Interstitial ordering on the honeycomb lattice, with V₁, V₂, V₃ and Y

The infinite honeycomb lattice consists of the integer points (x, y) with x − y not divisible by 3, with metric R² = x² + xy + y². Each site has an occupation n = 0 or 1, and H = Σ V nᵢnⱼ + Σ Y nᵢnⱼnₖnₗ, counting each pair once, with couplings labelled by symmetry class. The particles model guest atoms in one gallery of prismatic sites, ignoring any lower symmetry of the host. Y acts on every image of the centred triangle (1,−1), (1,0), (2,0), (0,1) (1 per site).

class | R² | example | pairs per site
1 | 1 | (1,0) to (0,1) | 3/2
2 | 3 | (2,0) to (0,1) | 3
3 | 4 | (−1,0) to (1,0) | 3/2

Bound the least energy per site E₀ at each filling θ from 0 to 1, for (V₁, V₂, V₃, Y) = (−3, 2, −2, 1), (3, 1, 1, 1), (5, 3, 2, −1), (20, 4, 4, −3) and (5, 1, 3, −1).

With spatial averages θ = ⟨n⟩, P = ⟨nᵢnⱼ⟩ and U = ⟨nᵢnⱼnₖnₗ⟩, the energy per site is E = (3/2)V₁P₁ + 3V₂P₂ + (3/2)V₃P₃ + YU. An inequality that holds in every state of a small cluster can be averaged over all the cluster's symmetry images. That makes it a linear constraint on these moments in any configuration, periodic or not. Below, a, b, c, … are the values on a cluster's sites, in order, and brackets give the classes of their pairs. Coexisting domains of two structures attain the chord between their points (θ, E). Kanamori's method proves a chord to be E₀ by writing E minus the chord as a sum of nonnegative terms.

For (−3, 2, −2, 1), E = −(9/2)P₁ + 6P₂ − 3P₃ + U. A search of periodic cells suggests these structures, with moments (θ, P₁, P₂, P₃, U):
I: the empty lattice; (0, 0, 0, 0, 0); E = 0
II: particles only at (0,1), (2,1), with periods (2,2), (−2,4) (8-site 2×2 cell); (1/4, 0, 0, 1/4, 0); E = −3/4
III: particles only where x + y ≡ 0 mod 2 (4-site cell); (1/2, 1/6, 1/6, 1/2, 0); E = −5/4
IV: vacancies only at (0,1), (2,1), with periods (2,2), (−2,4) (8-site 2×2 cell); (3/4, 1/2, 1/2, 3/4, 0); E = −3/2
V: the full lattice; (1, 1, 1, 1, 1); E = −1/2

On the 5-site cluster a (1,0), b (2,0), c (0,1), d (2,1), e (0,2) [ab, ac, bd, ce in class 1; ad, ae, bc, de in 2; be, cd in 3], the integer N = a−b−c+d+e has ⟨N⟩ = θ and ⟨N²⟩ = 5θ − 8P₁ + 8P₂ − 4P₃, so N(N−1) ≥ 0 gives L₁ = θ − 2P₁ + 2P₂ − P₃ ≥ 0.
Chord I–II is exact, as E + 3θ = 3L₁ + (3/2)P₁ + U ≥ 0.
On (−1,0), (1,0) [in class 3], L₂ = ⟨b(1−a)⟩ = θ − P₃ ≥ 0.
On the centred triangle a (1,−1), b (1,0), c (2,0), d (0,1) [ab, bc, bd in 1; ac, ad, cd in 2], N = a+b+c+d has ⟨N⟩ = 4θ and ⟨N²⟩ = 4θ + 6P₁ + 6P₂, so (N−1)(N−2) ≥ 0 gives L₃ = 1 − 4θ + 3P₁ + 3P₂ ≥ 0.
Chord II–III is exact, as E − (−2θ − 1/4) = (21/8)L₁ + (3/8)L₂ + (1/4)L₃ + U ≥ 0.
On the sites of L₃, N = a+b+c+d has ⟨N⟩ = 4θ and ⟨N²⟩ = 4θ + 6P₁ + 6P₂, so (N−2)(N−3) ≥ 0 gives L₄ = 3 − 8θ + 3P₁ + 3P₂ ≥ 0.
Chord III–IV is exact, as E − (−θ − 3/4) = (21/8)L₁ + (3/8)L₂ + (1/4)L₄ + U ≥ 0.
On (2,0), (0,1) [in class 2], L₅ = ⟨(1−a)(1−b)⟩ = 1 − 2θ + P₂ ≥ 0.
On the centred triangle a (1,−1), b (1,0), c (2,0), d (0,1), add these lines, whose means follow the arrows:
  2(a + c + d) → 6θ
  −(ab + bc + bd) → −3P₁
  −2(ac + ad + cd) → −6P₂
  3abcd → 3U
Over 2⁴ states the least sum is 0, so L₆ = 2θ − P₁ − 2P₂ + U ≥ 0.
Chord IV–V is exact, as E − (4θ − 9/2) = (7/4)L₁ + (5/4)L₂ + (9/2)L₅ + L₆ ≥ 0.

So at chemical potential μ the ground state has θ = 1/4 for −3 < μ < −2, θ = 1/2 for −2 < μ < −1 and θ = 3/4 for −1 < μ < 4. A linear program at fixed θ also bounds E₀, starting from the range that the one-site moment leaves each term alone (Fréchet's inequalities). The table gives its bound at the θ of II, III and IV as larger clusters are admitted, and the worst gap there, relative to the 249/256 by which IV beats a random arrangement with the same θ, which has E = −135/256.

θ | 1/4 | 1/2 | 3/4 | gap
each term alone (Fréchet) | −15/8 | −15/4 | −21/8 | 257%
plus L on ≤ 4 sites | −15/8 | −15/4 | −19/8 | 257%
plus L on ≤ 5 sites | −3/4 | −5/4 | −3/2 | 0

For (3, 1, 1, 1), E = (9/2)P₁ + 3P₂ + (3/2)P₃ + U. The candidates are:
I: θ = 0, E = 0
VI: particles only at (0,1), with periods (3,0), (0,3) (6-site √3×√3 cell); (1/6, 0, 0, 0, 0); E = 0
VII: particles only where x − y ≡ 1, 5 mod 9 (6-site cell); (1/3, 0, 1/9, 1/9, 0); E = 1/2
VIII: particles only where x − y ≡ 1 mod 3 (2-site cell); (1/2, 0, 1/2, 0, 0); E = 3/2
IX: vacancies only where x − y ≡ 1, 5 mod 9 (6-site cell); (2/3, 1/3, 4/9, 4/9, 0); E = 7/2
X: vacancies only where 4x − y ≡ 1, 11 mod 12 (8-site cell); (3/4, 1/2, 1/2, 2/3, 0); E = 19/4
XI: vacancies only at (1,0), with periods (3,0), (0,3) (6-site √3×√3 cell); (5/6, 2/3, 2/3, 2/3, 1/3); E = 19/3
V: θ = 1, E = 10

Chord I–VI is exact, as E = (9/2)P₁ + 3P₂ + (3/2)P₃ + U ≥ 0.
On the regular hexagon a (1,0), b (2,0), c (0,1), d (2,1), e (0,2), f (1,2) [ab, ac, bd, ce, df, ef in 1; ad, ae, bc, bf, cf, de in 2; af, be, cd in 3], N = a+b+c+d+e+f has ⟨N⟩ = 6θ and ⟨N²⟩ = 6θ + 12P₁ + 12P₂ + 6P₃, so (N−1)(N−2) ≥ 0 gives L₇ = 1 − 6θ + 6P₁ + 6P₂ + 3P₃ ≥ 0.
Chord VI–VII is exact, as E − (3θ − 1/2) = (1/2)L₇ + (3/2)P₁ + U ≥ 0.
On a (1,0), b (2,0), c (0,1), d (0,2) [ab, ac, cd in 1; ad, bc in 2; bd in 3], N = a+b+c+d has ⟨N⟩ = 4θ and ⟨N²⟩ = 4θ + 6P₁ + 4P₂ + 2P₃, so (N−1)(N−2) ≥ 0 gives L₈ = 1 − 4θ + 3P₁ + 2P₂ + P₃ ≥ 0.
Chord VII–VIII is exact, as E − (6θ − 3/2) = (3/2)L₈ + U ≥ 0.
On the sites of L₈, N = a+b+c+d has ⟨N⟩ = 4θ and ⟨N²⟩ = 4θ + 6P₁ + 4P₂ + 2P₃, so (N−2)(N−3) ≥ 0 gives L₉ = 3 − 8θ + 3P₁ + 2P₂ + P₃ ≥ 0.
Chord VIII–IX is exact, as E − (12θ − 9/2) = (3/2)L₉ + U ≥ 0.
On (1,0), (0,1) [in class 1], L₁₀ = ⟨(1−a)(1−b)⟩ = 1 − 2θ + P₁ ≥ 0.
On the sites of L₇, N = a+b+c+d+e+f has ⟨N⟩ = 6θ and ⟨N²⟩ = 6θ + 12P₁ + 12P₂ + 6P₃, so (N−4)(N−5) ≥ 0 gives L₁₁ = 10 − 24θ + 6P₁ + 6P₂ + 3P₃ ≥ 0.
Chord IX–X is exact, as E − (15θ − 13/2) = (3/2)L₁₀ + (1/2)L₁₁ + U ≥ 0.
Chord X–XI is exact, as E − (19θ − 19/2) = 2L₅ + L₆ + (5/2)L₁₀ + (1/2)L₁₁ ≥ 0.
On the sites of L₂, L₁₂ = ⟨(1−a)(1−b)⟩ = 1 − 2θ + P₃ ≥ 0.
Chord XI–V is exact, as E − (22θ − 12) = 5L₅ + L₆ + (11/2)L₁₀ + (3/2)L₁₂ ≥ 0.
So θ = 1/6 for 0 < μ < 3, θ = 1/3 for 3 < μ < 6, θ = 1/2 for 6 < μ < 12, θ = 2/3 for 12 < μ < 15, θ = 3/4 for 15 < μ < 19 and θ = 5/6 for 19 < μ < 22.

For (5, 3, 2, −1), E = (15/2)P₁ + 9P₂ + 3P₃ − U. The candidates are:
I: θ = 0, E = 0
VI: θ = 1/6, E = 0
XII: particles only where 4x − y ≡ 1, 11 mod 12 (8-site cell); (1/4, 0, 0, 1/6, 0); E = 1/2
XIII: particles only where x ≡ 0 mod 3 (6-site √3×√3 cell); (1/3, 1/9, 0, 1/9, 0); E = 7/6
XIV: particles only where 4x − y ≡ 1, 2, 4, 11 mod 12 (8-site cell); (1/2, 1/6, 1/6, 1/3, 0); E = 15/4
XV: vacancies only where x + y ≡ 0 mod 3 (6-site √3×√3 cell); (2/3, 4/9, 1/3, 4/9, 0); E = 23/3
XVI: vacancies only at (0,1), (0,2), with periods (2,2), (−2,4) (8-site 2×2 cell); (3/4, 7/12, 1/2, 1/2, 1/4); E = 81/8
XI: θ = 5/6, E = 38/3
V: θ = 1, E = 37/2

On the sites of L₆, add:
  ab + bc + bd → 3P₁
  −3abcd → −3U
Over 2⁴ states the least sum is 0, so L₁₃ = P₁ − U ≥ 0.
Chord I–VI is exact, as E = L₁₃ + (13/2)P₁ + 9P₂ + 3P₃ ≥ 0.
Chord VI–XII is exact, as E − (6θ − 1) = L₇ + L₁₃ + (1/2)P₁ + 3P₂ ≥ 0.
On the sites of L₆, add:
  −(a + b + c + d) → −4θ
  ab + bc + bd → 3P₁
  ac + ad + cd → 3P₂
  −3abcd → −3U
Over 2⁴ states the least sum is −1, so L₁₄ = 1 − 4θ + 3P₁ + 3P₂ − 3U ≥ 0.
Chord XII–XIII is exact, as E − (8θ − 3/2) = (1/6)L₃ + L₇ + (1/3)L₁₄ + (3/2)P₂ ≥ 0.
On the centred triangle a (1,−1), b (1,0), c (2,0), d (0,1) [ac, ad, cd in class 2; abcd in U], L₁₅ = ⟨acd(1−b) + (1−a)(1−c)(1−d)⟩ = 1 − 3θ + 3P₂ − U ≥ 0.
On the sites of L₇, N = a+b+c+d+e+f has ⟨N⟩ = 6θ and ⟨N²⟩ = 6θ + 12P₁ + 12P₂ + 6P₃, so (N−2)(N−3) ≥ 0 gives L₁₆ = 1 − 4θ + 2P₁ + 2P₂ + P₃ ≥ 0.
Chord XIII–XIV is exact, as E − ((31/2)θ − 4) = (1/3)L₃ + (1/6)L₁₄ + (1/2)L₁₅ + 3L₁₆ ≥ 0.
On the centred triangle a (1,−1), b (1,0), c (2,0), d (0,1) [ab, bc, bd in 1; ac, ad, cd in 2; abcd in U], L₁₇ = ⟨a(1−b)(1−c)(1−d) + (1−a)(1−c)(1−d) + (1−a)(1−b)(1−d) + (1−a)(1−b)(1−c)⟩ = 3 − 8θ + 3P₁ + 3P₂ − U ≥ 0.
On the sites of L₇, N = a+b+c+d+e+f has ⟨N⟩ = 6θ and ⟨N²⟩ = 6θ + 12P₁ + 12P₂ + 6P₃, so (N−3)(N−4) ≥ 0 gives L₁₈ = 2 − 6θ + 2P₁ + 2P₂ + P₃ ≥ 0.
Chord XIV–XV is exact, as E − ((47/2)θ − 8) = (1/2)L₁₅ + (1/2)L₁₇ + 3L₁₈ ≥ 0.
Chord XV–XVI is exact, as E − ((59/2)θ − 12) = L₁₁ + (1/2)L₁₅ + (1/2)L₁₇ ≥ 0.
Chord XVI–XI is exact, as E − ((61/2)θ − 51/4) = (3/2)L₅ + (3/4)L₁₁ + (3/4)L₁₂ + L₁₇ ≥ 0.
Chord XI–V is exact, as E − (35θ − 33/2) = 6L₅ + (9/2)L₁₀ + 3L₁₂ + L₁₇ ≥ 0.
So θ = 1/6 for 0 < μ < 6, θ = 1/4 for 6 < μ < 8, θ = 1/3 for 8 < μ < 31/2, θ = 1/2 for 31/2 < μ < 47/2, θ = 2/3 for 47/2 < μ < 59/2, θ = 3/4 for 59/2 < μ < 61/2 and θ = 5/6 for 61/2 < μ < 35. At θ = 1/2 the linear program's bound, with Fréchet's inequalities always kept, drops from 15/4 to 59/16 without L₁₅. No other single L matters there.

For (20, 4, 4, −3), E = 30P₁ + 12P₂ + 6P₃ − 3U. The candidates are:
I: θ = 0, E = 0
VI: θ = 1/6, E = 0
VII: θ = 1/3, E = 2
VIII: θ = 1/2, E = 6
XVII: vacancies only at (1,0), (0,2), with periods (3,0), (0,3) (6-site √3×√3 cell); (2/3, 1/3, 1/2, 1/3, 1/6); E = 35/2
XI: θ = 5/6, E = 31
V: θ = 1, E = 45

Chord I–VI is exact, as E = 3L₁₃ + 27P₁ + 12P₂ + 6P₃ ≥ 0.
Chord VI–VII is exact, as E − (12θ − 2) = 2L₇ + 3L₁₃ + 15P₁ ≥ 0.
Chord VII–VIII is exact, as E − (24θ − 6) = 3L₁₃ + 6L₁₆ + 15P₁ ≥ 0.
On the sites of L₆, add:
  −2(a + c + d) − 3b → −9θ
  2(ab + bc + bd) → 6P₁
  ac + ad + cd → 3P₂
  −3abcd → −3U
Over 2⁴ states the least sum is −3, so L₁₉ = 1 − 3θ + 2P₁ + P₂ − U ≥ 0.
Chord VIII–XVII is exact, as E − (69θ − 57/2) = 15L₁₀ + (3/2)L₁₂ + (9/2)L₁₈ + 3L₁₉ ≥ 0.
Chord XVII–XI is exact, as E − (81θ − 73/2) = 18L₁₀ + (1/2)L₁₁ + (9/2)L₁₂ + 3L₁₇ ≥ 0.
Chord XI–V is exact, as E − (84θ − 39) = 3L₅ + 21L₁₀ + 6L₁₂ + 3L₁₇ ≥ 0.
So θ = 1/6 for 0 < μ < 12, θ = 1/3 for 12 < μ < 24, θ = 1/2 for 24 < μ < 69, θ = 2/3 for 69 < μ < 81 and θ = 5/6 for 81 < μ < 84.

For (5, 1, 3, −1), E = (15/2)P₁ + 3P₂ + (9/2)P₃ − U. The candidates are:
I: θ = 0, E = 0
VI: θ = 1/6, E = 0
XVIII: particles only at (2,0), (0,1), with periods (3,0), (0,3) (6-site √3×√3 cell); (1/3, 0, 1/6, 0, 0); E = 1/2
VIII: θ = 1/2, E = 3/2
XVII: θ = 2/3, E = 16/3
V: θ = 1, E = 14

Chord I–VI is exact, as E = L₁₃ + (13/2)P₁ + 3P₂ + (9/2)P₃ ≥ 0.
Chord VI–XVIII is exact, as E − (3θ − 1/2) = (1/2)L₇ + L₁₃ + (7/2)P₁ + 3P₃ ≥ 0.
Chord XVIII–VIII is exact, as E − (6θ − 3/2) = L₁₃ + (3/2)L₁₆ + (7/2)P₁ + 3P₃ ≥ 0.
Chord VIII–XVII is exact, as E − (23θ − 10) = (7/2)L₁₀ + (7/2)L₁₂ + L₁₈ + L₁₉ ≥ 0.
Chord XVII–V is exact, as E − (26θ − 12) = (9/2)L₁₀ + (9/2)L₁₂ + L₁₇ ≥ 0.
So θ = 1/6 for 0 < μ < 3, θ = 1/3 for 3 < μ < 6, θ = 1/2 for 6 < μ < 23 and θ = 2/3 for 23 < μ < 26.

The searches whose results were kept took 0.5 s.